Which orbitals give the best lower bound from a few operators: one Ge–C σ bond and one Ge–H σ bond of methylgermane with its Ge–H8 bond stretched to 2.65 Å

Methylgermane (CH₆Ge, SMILES C[GeH3]), with its Ge–H8 bond stretched from 1.49 to 2.65 Å. Bond lengths in Å: C–Ge 1.96. We keep 4 electrons in 4 atom-centred combinations of RHF/def2-SVP orbitals, and freeze the other 40. They are 1 = sp(C→Ge), 2 = sp(Ge→C), 3 = sp(Ge→H8), 4 = s(H8).

Let a_p and b_p remove an up and a down electron from orbital p, and E_pq = a_p†a_q + b_p†b_q. Then H = Σ h_pq E_pq + ½ Σ (pq|rs) (E_pq E_rs − δ_qr E_ps) is defined by these rounded integrals, with h_pq = h_qp and (pq|rs) = (qp|rs) = (rs|pq). Any others are set to zero. That can drop small repulsion integrals, apart from their mean field, which we add to h. With that and the rounding, this H is only a model of the active space. Energies are in millihartree.
h11 = −1329, h22 = −1169, h33 = −1110, h44 = −1061, h12 = −324, h13 = 8, h14 = 4, h23 = −97, h24 = −1, h34 = −71
(11|11) = 723, (11|22) = 376, (11|33) = 254, (11|44) = 154, (22|22) = 452, (22|33) = 345, (22|44) = 191, (33|33) = 394, (33|44) = 253, (44|44) = 600
(12|12) = 17, (13|13) = 3, (23|23) = 35, (24|24) = 2, (34|34) = 8
(11|12) = 17, (11|13) = −14, (11|14) = −6, (11|23) = 6, (11|24) = 3, (11|34) = −13, (22|12) = 34, (22|13) = −5, (22|23) = 15, (22|34) = −13, (33|12) = 5, (33|13) = 4, (33|23) = 20, (33|24) = −2, (44|12) = −2, (44|13) = 3, (44|23) = 11, (44|24) = −4, (44|34) = −3
(12|13) = −3, (12|34) = −2, (13|23) = −2, (23|24) = −4, (23|34) = 3

E₀ is the lowest energy of this finite-basis H for 4 electrons with total spin 0. ⟨H⟩ is linear in the moments γ_pq = ⟨E_pq⟩ and Γ(pq|rs) = ⟨E_pq E_rs⟩ − δ_qr γ_ps, the spin-free one- and two-electron reduced density matrices (RDMs). As H is real, we can take the state to be real, with γ_pq = γ_qp and Γ(pq|rs) = Γ(rs|pq) = Γ(qp|sr). Minimizing ⟨H⟩ over all values of the moments that meet a chosen set of necessary conditions is a semidefinite program, and gives a lower bound (the variational 2-RDM method, or bootstrap).

Our operators are the excitations E_pq, the triplet excitations M_pq = √6 b_p†a_q, the singlet pairs S_pq = b_q a_p + b_p a_q, the triplet pairs T_pq = √6 a_q a_p, the hole pairs S† and T†, and c_p = √2 a_p and c†. The square roots only clear fractions. Averaging a state over all directions of its spin leaves γ and Γ unchanged, so we always do so, for trial states too. Then γ and Γ determine the averages of our operators' products. Normal ordering gives
⟨E_pq†E_rs⟩ = δ_pr γ_qs + Γ(qp|rs)
⟨M_pq†M_rs⟩ = 3δ_pr γ_qs − Γ(qp|rs) − 2Γ(qs|rp)
⟨S_pq†S_rs⟩ = Γ(pr|qs) + Γ(ps|qr)
For holes, add 2δ_pq w_rs + 2δ_rs w_pq − δ_ps w_rq − δ_rq w_ps to each Γ(pq|rs), where w = δ − γ.

The N-representability conditions that we impose are:
- Sum rules, two for the number of electrons and one for the total spin: Σ γ_pp = 4, Σ_r Γ(pq|rr) = 3γ_pq and Σ_r Γ(pr|rq) = 0.
- Box bounds: 0 ≤ γ_pp ≤ 2, 0 ≤ Γ(pp|qq) ≤ 4, and any other γ is within ±1 and Γ within ±2.
- ⟨A†A⟩ ≥ 0 for each single operator A above.
- The square O†O has ⟨O†O⟩ ≥ 0 for every real combination O of the operators in a chosen basis, so that their moment matrix ⟨A†B⟩ is positive semidefinite. It has a block for each type of operator, and the constant 1 counts as type E. Complete blocks give the P (S, T), Q (S†, T†) and G (E, M) conditions.

This H is small enough to diagonalize, so we do that first. To make a trial state, we take the main kets of the exact lowest state, and optimize and round their amplitudes. This trial state, which we don't normalize, gives an upper bound. In its kets, pq creates the singlet pair a_p†b_q† + a_q†b_p†, and pp creates a_p†b_p†.
ψ = 100|11 34⟩ + 95|12 34⟩ + 73|11 44⟩ + 73|12 44⟩ + 63|22 34⟩ + 51|22 44⟩ + 44|11 33⟩ + 40|12 33⟩ + 25|22 33⟩ − 13|14 22⟩ + 12|11 24⟩ − 11|14 33⟩ + 8|13 44⟩ − 6|24 33⟩ + 4|11 23⟩ − 4|13 22⟩ + 4|23 44⟩
Its energy is U ≈ −3725.315, and its correlation energy, counted from the determinant of its most occupied natural orbitals, is 41. The orbitals hold 1.18, 0.82, 0.85 and 1.14 electrons, each rounded separately. By the gap we mean U minus the lower bound, and by a gain or loss a rise or fall of the lower bound. We also solve with complete blocks beforehand, and use that bound and E₀ to judge our progress and decide when to stop.

We start with an empty basis. The bound is then −4838.

A complete block is the same condition in any orbitals, but a few operators are not, and nor are the box bounds. We add up to 22 operators in these orbitals, and then start again in localized orbitals that span the same space. To set that budget, we made a first run in each set of orbitals, not shown here. Each could go past 10 operators while its gap was still large, but had to stop once it had 22 or more. They added 22 and 22 respectively, and both were cut off with their gaps still large. We took the smallest number, but at least 10. At each step we look for single operators or small groups that would rule out the current minimizer, and shortlist them, mainly by cheap estimates that use ψ. We try each candidate by solving again, and keep the one that raises the bound most per operator. Those that we show or work through are picked afterwards: the winner, and a sample that favours large gains and violations. Choices are made before rounding, and ties or very near ties are broken arbitrarily. Gains, losses and computed bounds follow from the rounded gaps, so a very small gain or loss shows as zero. Moments, matrix entries, weights and other diagnostics are each rounded from unrounded values, so they can disagree in the last digits, or show as zero when small. Numbers are computed in floating point unless they are called proved. Proved bounds are rounded outwards, and the windows between them come from the printed numbers, as do percentages. By the minimizer we mean the optimal moments, taken near their analytic centre if they aren't unique.

Step 1. The gap is 1113. We try 22 candidates, and show 4.
The off-diagonal moments that lower the minimizer's energy most, relative to ψ, are γ23 = 1 (0.11 in ψ; coefficient −194 in ⟨H⟩, counting every term with this moment), Γ(12|22) = −2 (0.38 in ψ; coefficient 68 in ⟨H⟩) and Γ(23|33) = −2 (0.04 in ψ; coefficient 40 in ⟨H⟩).
Gains from some candidates: M11, M14 and M23 → 49; S12 and S22 → 68; S22 and S33 → 70; S12† and S22† → 102.
A larger group can help where its members can't. So when progress is slow, we may also add many of a block's operators at once, and repeatedly drop those that the certificate needs least. Of the groups along the way that are small enough for one step (never over 14) and keep over 15% of the gain that the pruning starts with, we take the one that gains most per operator. Blocks that are hardly violated or lack fewer than four operators are left out. A dash means that the operators added gain too little to be worth pruning, or that pruning left no such group.
block | lowest eigenvalue if complete | missing operators | gain from all | group left by pruning | its gain | per operator
E | −13 | 17 | 1068 | 1, E11, E12, E13, E21, E22, E23, E32, E33, E34, E43 | 922 | 84
M | −24 | 16 | 1060 | M11, M12, M13, M14, M21, M23, M24, M31, M32, M33, M34, M41, M42, M43 | 1019 | 73
S | −11 | 10 | 605 | S11, S12, S13, S14, S22, S23, S24, S33, S34 | 569 | 63
S† | −12 | 10 | 736 | S11†, S12†, S13†, S22† | 301 | 75
T | −5.8 | 6 | 149 | T12, T13, T14, T23, T24, T34 | 149 | 25
T† | −5.8 | 6 | 149 | T12†, T13†, T14†, T23†, T24†, T34† | 149 | 25
c | −1.0 | 4 | 50 | – | – | –
c† | −1.0 | 4 | 46 | – | – | –
We keep the constant, E11, E12, E13, E21, E22, E23, E32, E33, E34 and E43.

The dual solution is a certificate: it writes ⟨H⟩ as the bound plus nonnegative terms, such as weighted squares. A term's slack is its value in ψ, so the slacks add up to the gap and show where the bound, or ψ, falls short. In a tight certificate, an operator's square can therefore have a large weight only if the operator nearly annihilates ψ. A certificate's split into squares isn't unique, so squares that we quote in different places can come from different splits. In tables, O combines the new operators, and perhaps some already in the basis, so that its square has a negative average at the minimizer.

Step 2. The gap is 190.8. We try 22 candidates, and show 6.
Off the diagonal, the energy is lowered most by γ23 = 0.45 (0.11 in ψ; coefficient −194 in ⟨H⟩), Γ(11|14) = 2 (−0.06 in ψ; coefficient −12 in ⟨H⟩) and Γ(23|24) = 2 (0.00 in ψ; coefficient −8 in ⟨H⟩).
add | O | ⟨O†O⟩ | in ψ | gain
E14 | E14 + 0.8 E13 + 0.7 E33 | −3.1 | 1.7 | 34.7
E24 | E24 − 0.8 E23 + 0.7 E22 | −5.3 | 0.61 | 70.7
E42 | E42 − 0.7 E23 + 0.6 E22 | −4.9 | 0.88 | 60.1
M11, M41 | M41 + 0.9 M11 | −8.0 | 3.2 | 17.7
S11, S14 | S11 − S14 | −6.1 | 2.1 | 18.1
S22, S34 | S22 − 0.9 S34 | −5.4 | 1.7 | 12.3
We keep E24, which moves an electron from s(H8) to sp(Ge→C). The operator E24 − 1.2 E23 takes an electron from the antibonding combination of s(H8) and sp(Ge→H8), φ4 − 1.2φ3 (where φ_p is orbital p), which holds only 0.13 electrons. So its square averages to only 0.20 in ψ, against 0.68 for E24 alone. The new certificate has E24 in the square of E11 + 0.58 E24 − 0.57 E23 − 2.01 + …, with weight 12, and its cross terms with E24 supply all of the coefficient −8 of Γ(23|42) in ⟨H⟩.

Step 3. The gap is 120.1. We try 22 candidates, and show 9.
Terms with most slack, taking at most one from each block: the square of E32 + E23 − 0.57 E13 − 2.12 + … with weight 18 has 34; 8.0(2 + Γ(14|44)) has 16.
Off the diagonal, the energy is lowered most by γ23 = 0.43 (0.11 in ψ; coefficient −194 in ⟨H⟩), Γ(11|14) = 2 (−0.06 in ψ; coefficient −12 in ⟨H⟩), Γ(23|23) = −0.24 (0.01 in ψ; coefficient 35 in ⟨H⟩) and Γ(13|13) = −2 (0.00 in ψ; coefficient 3 in ⟨H⟩).
add | O | ⟨O†O⟩ | in ψ | gain
E31 | E13 + 0.9 E31 | −3.1 | 0.89 | 44.3
E41 | E41 − 0.8 E11 + 0.7 E33 | −3.6 | 1.0 | 22.1
M11, M14 | M11 + M14 | −13 | 2.9 | 14.3
M11, M14, M41 | M11 + 0.8 M14 + 0.6 M41 | −17 | 3.2 | 18.3
M14, M44 | M14 − 0.9 M44 | −7.5 | 2.8 | 11.3
M43, M44 | M43 − 0.3 M44 | −0.31 | 0.045 | 12.3
S11, S14, S33 | S11 + 0.8 S33 − 0.7 S14 | −11 | 1.9 | 16.4
S14, S44 | S14 + S44 | −6.5 | 1.3 | 13.0
S11†, S14† | S11† − S14† | −10 | 0.7 | 17.6
We keep E31, which moves an electron from sp(C→Ge) to sp(Ge→H8). The operator E31 − 1.2 E32 takes an electron from the antibonding combination of sp(C→Ge) and sp(Ge→C), φ1 − 1.2φ2, which holds only 0.02 electrons. So its square averages to only 0.042 in ψ, against 0.68 for E31 alone. The new certificate has E31 in the square of E32 − 0.79 E31 + 0.13 E11 − 0.33 + …, with weight 85, and its cross terms with E31 supply −134 of the coefficient −648 of γ12 in ⟨H⟩.

Step 4. The gap is 75.8. We try 22 candidates, and show 14.
Terms with most slack: the square of E33 + 0.91 E22 + 0.6 E11 − 1.96 + … with weight 110 has 16; 7.5(2 − Γ(11|14)) has 15; 4.5(2 + Γ(14|44)) has 9.
(a) The minimizer has Γ(14|44) = −2 (−0.06 in ψ; coefficient 0 in ⟨H⟩), Γ(11|14) = 2 (−0.06 in ψ; coefficient −12 in ⟨H⟩), γ11 = 1.17, γ14 = −0.05, γ44 = 1.17, Γ(11|11) = 0.48, Γ(11|44) = 1.36, Γ(14|41) = −0.69 and Γ(44|44) = 0.35. For O = E41 + 0.8 E44 − 0.7 E11,
⟨O†O⟩ = [γ11 + Γ(14|41)] + 0.64[γ44 + Γ(44|44)] + 0.49[γ11 + Γ(11|11)] + 1.6[γ14 + Γ(14|44)] − 1.4Γ(11|14) − 1.12Γ(11|44) = 0.48 + 0.97 + 0.81 − 3.28 − 2.80 − 1.52 = −5.34, against 0.74 in ψ.
Adding E41 and E44 gains 21.0, and separately they gain 21.0 and 0.0.
(b) For O = E14 − 0.7 E11,
⟨O†O⟩ = [γ44 + Γ(14|41)] + 0.49[γ11 + Γ(11|11)] − 1.4[γ14 + Γ(11|14)] = 0.48 + 0.81 − 2.73 = −1.44, against 1.6 in ψ.
Adding E14 gains 23.6.
(c) For O = M11 + M41,
⟨O†O⟩ = [3γ11 − 3Γ(11|11)] + [3γ11 − 2Γ(11|44) − Γ(14|41)] − 6Γ(11|14) = 2.07 + 1.48 − 12.00 = −8.45, against 3.6 in ψ.
Adding M11 and M41 gains 14.9.
Gains from other candidates: E41 → 21.0; E42 → 7.3; M11 and M14 → 15.6; M11, M14 and M41 → 15.9; M14 and M44 → 11.7; M24 and M42 → 3.0; S11 and S14 → 17.1; S14, S22 and S44 → 19.3; S14 and S44 → 15.2; S11† and S14† → 20.8; S11†, S14† and S44† → 22.7.
We keep E14, which moves an electron from s(H8) to sp(C→Ge). The operator E14 + 0.8 E24 puts an electron into the bonding combination of sp(C→Ge) and sp(Ge→C), φ1 + 0.8φ2, which already holds 1.98 electrons. So its square averages to only 0.030 in ψ, against 0.48 for E14 alone. The new certificate has E14 in the square of E14 − 0.91 E11 + 0.65 E24 + 1.9 + …, with weight 6.6, and its cross terms with E14 supply all of the coefficient −12 of Γ(11|14) in ⟨H⟩.

Steps 5 to 9, showing only what we keep:
step | gap | add | O | ⟨O†O⟩ | in ψ | gain
5 | 52.2 | M33, M34, M43 | M43 − 0.8 M34 + 0.6 M33 | −3.1 | 0.42 | 22.4
6 | 29.76 | E42 | E42 + 0.9 E24 | −2.7 | 0.90 | 6.50
7 | 23.26 | S11†, S12† | S11† + 0.5 S12† | −0.10 | 0.034 | 7.62
8 | 15.64 | S22† | S12† + 0.8 S11† + 0.7 S22† | −0.24 | 0.082 | 5.84
9 | 9.80 | E41 | E12 + E41 − 0.9 E42 − 0.8 E11 | −0.52 | 0.11 | 2.51

With 22 operators added, the bound is −3732.61 and the gap is 7.29.

The sum-of-squares certificate for the conditions that we chose, rounded to rational numbers and verified in exact arithmetic, proves E₀ ≥ −3732.62. These are some of its main squares:
weight | operator | slack
433 | E11 + 0.55 E22 + 0.35 E33 − 1.78 + … | 0.6
208 | E22 + 0.46 E12 + 0.45 E33 − 1.42 + … | 0.8
56 | S12† + 0.95 S11† + 0.44 S22† | 0.6
The sum E11 + E22 counts the electrons in sp(C→Ge) and sp(Ge→C) together, and that number fluctuates much less than its parts: its variance is 0.013 in ψ, against 0.40 for E11 alone.

With the trial state, we have proved −3732.62 ≤ E₀ ≤ −3725.31, a window of 7.31, or 18% of ψ's correlation energy. Our earlier diagonalization gave E₀ ≈ −3725.43, so the lower bound is off by 7.19 and the upper by 0.12.

Now take localized orbitals. In terms of the first set of orbitals χ, they are:
1 = σ(C–Ge) ≈ 0.77χ1 + 0.64χ2
2 = σ(Ge–H8) ≈ 0.62χ3 + 0.78χ4
3 = σ*(Ge–H8) ≈ 0.78χ3 − 0.62χ4
4 = σ*(C–Ge) ≈ 0.64χ1 − 0.77χ2 + 0.06χ4
The integrals are rounded afresh, so E₀ may change a little:
h11 = −1586, h22 = −1156, h33 = −1015, h44 = −912, h12 = −34, h13 = −18, h14 = −17, h23 = −41, h24 = 42, h34 = 62
(11|11) = 572, (11|22) = 207, (11|33) = 262, (11|44) = 463, (22|22) = 408, (22|33) = 360, (22|44) = 218, (33|33) = 364, (33|44) = 265, (44|44) = 421
(12|12) = 5, (13|13) = 13, (14|14) = 105, (23|23) = 117, (24|24) = 10, (34|34) = 17
(11|12) = −3, (11|13) = −15, (11|14) = 69, (11|23) = 60, (11|24) = −31, (11|34) = −8, (22|12) = 6, (22|13) = 21, (22|14) = −28, (22|23) = −72, (22|24) = 8, (22|34) = −17, (33|12) = 6, (33|13) = 12, (33|14) = −35, (33|23) = −28, (33|24) = 3, (33|34) = −8, (44|13) = −7, (44|14) = 53, (44|23) = 58, (44|24) = −21, (44|34) = −4
(12|13) = 7, (12|14) = −12, (12|23) = 10, (12|24) = −4, (12|34) = −6, (13|14) = −8, (13|23) = −2, (13|24) = −4, (13|34) = −12, (14|23) = −13, (14|24) = −5, (14|34) = −2, (23|24) = −12, (23|34) = 6, (24|34) = 9

As before, we first diagonalize H, solve with complete blocks, and make a trial state:
ψ = 200|11 22⟩ − 52|11 33⟩ − 17|22 44⟩ + 7|11 23⟩ + 6|11 34⟩ + 4|33 44⟩ − 2|12 33⟩ − 2|12 34⟩ − 2|22 33⟩ + 2|22 34⟩ − |11 44⟩ − |12 44⟩
Its energy is U ≈ −3726.694, and its correlation energy, counted from its first ket, is 41. The orbitals hold 1.98, 1.87, 0.13 and 0.02 electrons.

With the same starting basis, the bound is −7404.

Step 1. The gap is 3677. We try 22 candidates, and show 9.
Terms with most slack: 127(2 − Γ(22|23)) has 246; 93(2 + Γ(11|23)) has 194; 105(2 + Γ(14|14)) has 192.
Off the diagonal, the energy is lowered most by Γ(22|23) = 2 (0.06 in ψ; coefficient −144 in ⟨H⟩), Γ(11|14) = −2 (0.00 in ψ; coefficient 138 in ⟨H⟩) and Γ(11|23) = −2 (0.10 in ψ; coefficient 120 in ⟨H⟩).
add | O | ⟨O†O⟩ | in ψ | gain
M11, M14, M23 | M11 − M14 − M23 | −36 | 0.4 | 732
M13, M43 | M13 + M43 | −12 | 0.4 | 244
M14, M22, M23, M33 | M14 + M23 + 0.8 M22 + 0.8 M33 | −50 | 0.4 | 1532
M14, M23, M44 | M14 + M23 − M44 | −36 | 0.4 | 545
M21, M22, M23 | M21 − M22 − 0.9 M23 | −40 | 0.6 | 718
M21, M22, M24 | M21 − M22 + 0.9 M24 | −40 | 0.4 | 454
M24, M34 | M24 − M34 | −12 | <0.1 | 266
S12, S13, S24, S34 | S13 − S24 − S34 + 0.9 S12 | −44 | 1.7 | 1404
S12†, S13† | S12† + S13† | −8.0 | 0.02 | 292
We keep M14, M22, M23 and M33. The new certificate has M23 in the square of M22 + 0.96 M23 + 0.68 M33 + 0.28 M14, with weight 48, and its cross terms with M23 supply all of the coefficient −26 of Γ(14|32) in ⟨H⟩.

Step 2. The gap is 2145. We try 22 candidates, and show 9.
Terms with most slack: 105(2 + Γ(14|14)) has 192; 117(2 + Γ(23|23)) has 177.
(a) The minimizer has Γ(23|23) = −2 (−0.48 in ψ; coefficient 117 in ⟨H⟩), Γ(22|22) = 0 (1.87 in ψ) and Γ(33|33) = 0. For O = S22 + S33,
⟨O†O⟩ = 2Γ(22|22) + 2Γ(33|33) + 4Γ(23|23) = 0.00 + 0.00 − 8.00 = −8.00, against 2.0 in ψ.
Adding S22 and S33 would constrain Γ(23|23), whose box-bound term has slack 177. They gain 234.
(b) The minimizer has Γ(12|22) = −2 (0.00 in ψ; coefficient 12 in ⟨H⟩) and Γ(12|32) = −2 (0.00 in ψ; coefficient 20 in ⟨H⟩). For A = M12, B = M22 and C = M23,
⟨A†A⟩ = 3γ22 − 2Γ(11|22) − Γ(12|21) = 0
⟨A†B⟩ = −3Γ(12|22) = 6, ⟨B†B⟩ = 3γ22 − 3Γ(22|22) = 3
⟨A†C⟩ = −3Γ(12|32) = 6, ⟨B†C⟩ = 3γ23 − 3Γ(22|23) = −2.65, ⟨C†C⟩ = 3γ33 − 2Γ(22|33) − Γ(23|32) = 3
So O = A − 0.7B − 0.7C has ⟨O†O⟩ = −16, against 0.2 in ψ.
Adding M12 would constrain Γ(11|24), Γ(12|41), Γ(12|32), Γ(12|22) and Γ(13|32), whose box-bound terms have slack 68 + 49 + 40 + 14 + 6 = 177. It gains 274.
Gains from other candidates: M13 and M24 → 464; M21 → 248; M24 → 259; M24, M31 and M44 → 668; M32 → 158; M43 → 175; S22† and S33† → 234.
We keep M12, which moves an electron from σ(Ge–H8) to σ(C–Ge) and flips its spin. Since M12 puts an electron into the nearly full σ(C–Ge), it nearly annihilates ψ, and its square averages to only 0.042 there. The new certificate has M12 in the square of M12 + 0.12 M14 − 0.024 M23 + …, with weight 140, and its cross terms with M12 supply all of the coefficient 20 of Γ(12|32) in ⟨H⟩.

Step 3. The gap is 1871. We try 22 candidates.
Off the diagonal, the energy is lowered most by Γ(11|14) = −2 (0.00 in ψ; coefficient 138 in ⟨H⟩), Γ(22|23) = 1.68 (0.06 in ψ; coefficient −144 in ⟨H⟩), Γ(11|23) = −1.75 (0.10 in ψ; coefficient 120 in ⟨H⟩) and Γ(14|14) = −2 (−0.17 in ψ; coefficient 105 in ⟨H⟩).
As a check, we then solve for each operator not yet in block M, with these gains: M11 → 75; M13 → 162; M21 → 259; M24 → 179; M31 → 184; M32 → 251; M34 → 210; M41 → 186; M42 → 96; M43 → 89; M44 → 75.
The best of these is also the best of our candidates. We keep M21, which moves an electron from σ(C–Ge) to σ(Ge–H8) and flips its spin.

Step 4. The gap is 1612. We try 22 candidates, and show 13.
(a) The minimizer has Γ(12|13) = −2 (0.00 in ψ; coefficient 14 in ⟨H⟩), γ11 = 1, γ22 = 1, Γ(11|22) = 1.97, Γ(11|33) = 1, Γ(12|21) = −0.97 and Γ(13|31) = 1. For O = M12 − M31,
⟨O†O⟩ = [3γ22 − 2Γ(11|22) − Γ(12|21)] + [3γ11 − 2Γ(11|33) − Γ(13|31)] + 6Γ(12|13) = 0.03 + 0.00 − 12.00 = −11.97, against 5.6 in ψ.
Adding M31 would constrain Γ(13|33), Γ(13|14), Γ(12|13), Γ(13|22) and 2 more, whose box-bound terms have slack 86 + 32 + 28 + 8 + 10 = 164. It gains 99.
(b) The minimizer has Γ(22|34) = 2 (0.00 in ψ; coefficient −34 in ⟨H⟩), γ34 = −1 (−0.02 in ψ; coefficient 124 in ⟨H⟩), Γ(23|42) = 2 (0.00 in ψ; coefficient −24 in ⟨H⟩), γ33 = 1, γ44 = 1, Γ(22|33) = 0.03, Γ(22|44) = 1, Γ(23|32) = −0.03 and Γ(24|42) = 1. For O = M24 + 0.8 M23,
⟨O†O⟩ = [3γ44 − 2Γ(22|44) − Γ(24|42)] + 0.64[3γ33 − 2Γ(22|33) − Γ(23|32)] + 1.6[3γ34 − 2Γ(22|34) − Γ(23|42)] = 0.00 + 1.90 − 14.40 = −12.50, against 0.2 in ψ.
Adding M24 would constrain γ34, Γ(22|34), γ14, Γ(23|42) and 3 more, whose box-bound terms have slack 75 + 36 + 32 + 32 + 28 = 203. It gains 173.
(c) The minimizer has Γ(23|23) = −2 (−0.48 in ψ; coefficient 117 in ⟨H⟩), Γ(22|22) = 0 (1.87 in ψ) and Γ(33|33) = 0. For O = S22† + S33†,
⟨O†O⟩ = [4 − 4γ22 + 2Γ(22|22)] + [4 − 4γ33 + 2Γ(33|33)] + 4Γ(23|23) = 0.00 + 0.00 − 8.00 = −8.00, against 2.0 in ψ.
Adding S22† and S33† would constrain Γ(23|23), whose box-bound term has slack 177. They gain 233.
Gains from other candidates: E23 and E32 → 117; M13 → 160; M13, M32 and M42 → 523; M32 → 160; M34 → 144; M41 → 139; M42 → 110; M43 → 115; S22 and S33 → 233; S11†, S23† and S44† → 273.
We keep M13, M32 and M42. To see why M23 and M32 go together, note that M23|11 33⟩ = −M32|11 22⟩. These kets have amplitudes −52 and 200 in ψ, so they cancel in M23 − 0.26 M32. Its square averages to 0.0062 in ψ, against 0.38 for M23 alone. The new certificate has M32 in the square of M23 − 0.59 M32 + 0.48 M22 + 0.48 M33 + …, with weight 33, and its cross terms with M32 supply all of the coefficient 117 of Γ(23|23) in ⟨H⟩.

Step 5. The gap is 1089. We try 22 candidates, and show 11.
(a) The minimizer has Γ(13|13) = −2 (−0.02 in ψ; coefficient 13 in ⟨H⟩), Γ(14|14) = −2 (−0.17 in ψ; coefficient 105 in ⟨H⟩), Γ(34|34) = −2 (0.00 in ψ; coefficient 17 in ⟨H⟩), γ11 = 1.17, γ33 = 0.82, γ44 = 0.82, Γ(11|11) = 0.36, Γ(33|33) = 0.01 and Γ(44|44) = 0. For O = S11† + 0.9 S33† + 0.9 S44†,
⟨O†O⟩ = [4 − 4γ11 + 2Γ(11|11)] + 0.81[4 − 4γ33 + 2Γ(33|33)] + 0.81[4 − 4γ44 + 2Γ(44|44)] + 3.6Γ(13|13) + 3.6Γ(14|14) + 3.24Γ(34|34) = 0.04 + 0.60 + 0.58 − 7.20 − 7.20 − 6.48 = −19.66, against 5.6 in ψ.
Adding S11†, S33† and S44† would constrain Γ(14|14), Γ(34|34) and Γ(13|13), whose box-bound terms have slack 192 + 34 + 26 = 252. They gain 255.
(b) The minimizer has Γ(13|42) = 2 (0.00 in ψ; coefficient −8 in ⟨H⟩) and Γ(12|43) = 2 (0.00 in ψ; coefficient −12 in ⟨H⟩). For A = M12 and B = M34,
⟨A†A⟩ = 3γ22 − 2Γ(11|22) − Γ(12|21) = 0.01
⟨A†B⟩ = −Γ(12|43) − 2Γ(13|42) = −6, ⟨B†B⟩ = 3γ44 − 2Γ(33|44) − Γ(34|43) = 0
So O = A + B has ⟨O†O⟩ = −12, against 0.1 in ψ.
Adding M34 would constrain γ34, Γ(12|34), Γ(13|43), Γ(24|34) and 5 more, whose box-bound terms have slack 87 + 57 + 48 + 36 + 100 = 328. It gains 277.
(c) For O = S11† + 0.9 S44†,
⟨O†O⟩ = [4 − 4γ11 + 2Γ(11|11)] + 0.81[4 − 4γ44 + 2Γ(44|44)] + 3.6Γ(14|14) = 0.04 + 0.58 − 7.20 = −6.58, against 2.6 in ψ.
Adding S11† and S44† would constrain Γ(14|14), whose box-bound term has slack 192. They gain 200.
Gains from other candidates: E14 and E41 → 106; M24 → 225; M31 → 98; M43 → 268; S11, S13 and S44 → 230; S11 and S44 → 205; S11†, S13† and S44† → 232; S11† and S14† → 71.
We keep M34, which moves an electron from σ*(C–Ge) to σ*(Ge–H8) and flips its spin. Since M34 takes an electron from the nearly empty σ*(C–Ge), it nearly annihilates ψ, and its square averages to only 0.041 there. The new certificate has M34 in the square of M34 − 0.12 M32 + 0.09 M22 + 0.05 M13 + …, with weight 79, and its cross terms with M34 supply all of the coefficient −24 of Γ(13|43) in ⟨H⟩.

Steps 6 to 14, showing only what we keep:
step | gap | add | O | ⟨O†O⟩ | in ψ | gain
6 | 812 | M24 | M24 − M42 | −12 | 5.5 | 343
7 | 469 | M41 | M13 + M41 + 0.9 M34 | −17 | 5.9 | 211
8 | 257.6 | M43 | M34 − M43 | −12 | 0.4 | 106.6
9 | 151.0 | M11 | M11 − M14 | −12 | <0.1 | 83.6
10 | 67.4 | M31 | M13 − 0.7 M31 | −6.0 | 2.7 | 30.7
11 | 36.7 | S11†, S14†, S44† | S11† + 0.5 S14† + 0.3 S44† | −0.36 | 0.19 | 15.3
12 | 21.35 | S22†, S33† | S22† + 0.6 S11† + 0.4 S33† | −0.25 | 0.089 | 5.57
13 | 15.78 | S23† | S23† − 0.3 S22† | −0.030 | 0.010 | 3.71
14 | 12.07 | S34† | S22† + 0.3 S33† − 0.1 S34† | −0.017 | 0.0091 | 1.21

With 22 operators added, the bound is −3737.55 and the gap is 10.86.

The sum-of-squares certificate for the conditions that we chose, rounded to rational numbers and verified in exact arithmetic, proves E₀ ≥ −3737.56. These are some of its main squares:
weight | operator | slack
80 | S23† − 0.87 S22† + 0.38 S11† − 0.19 S33† + … | 0.2
73 | M14 + 0.69 M11 + 0.4 M33 + 0.35 M22 + … | 1.8
42 | S11† + 0.48 S22† + 0.15 S33† + 0.14 S44† + … | 0.5

With the trial state, we have proved −3737.56 ≤ E₀ ≤ −3726.69, a window of 10.87, or 27% of ψ's correlation energy. Our earlier diagonalization gave E₀ ≈ −3726.90, so the lower bound is off by 10.66 and the upper by 0.21.

Each set of orbitals has its own trial state, and complete blocks would leave them gaps of 0.583 and 0.667. So to compare them, we give how far each gap is above that:
operators added, at most | atom-centred orbitals | localized orbitals
0 | 1112 | 3676
4 | 1112 | 2144
9 | 1112 | 1088
13 | 75.2 | 150.3
18 | 22.68 | 20.68
22 | 6.71 | 10.19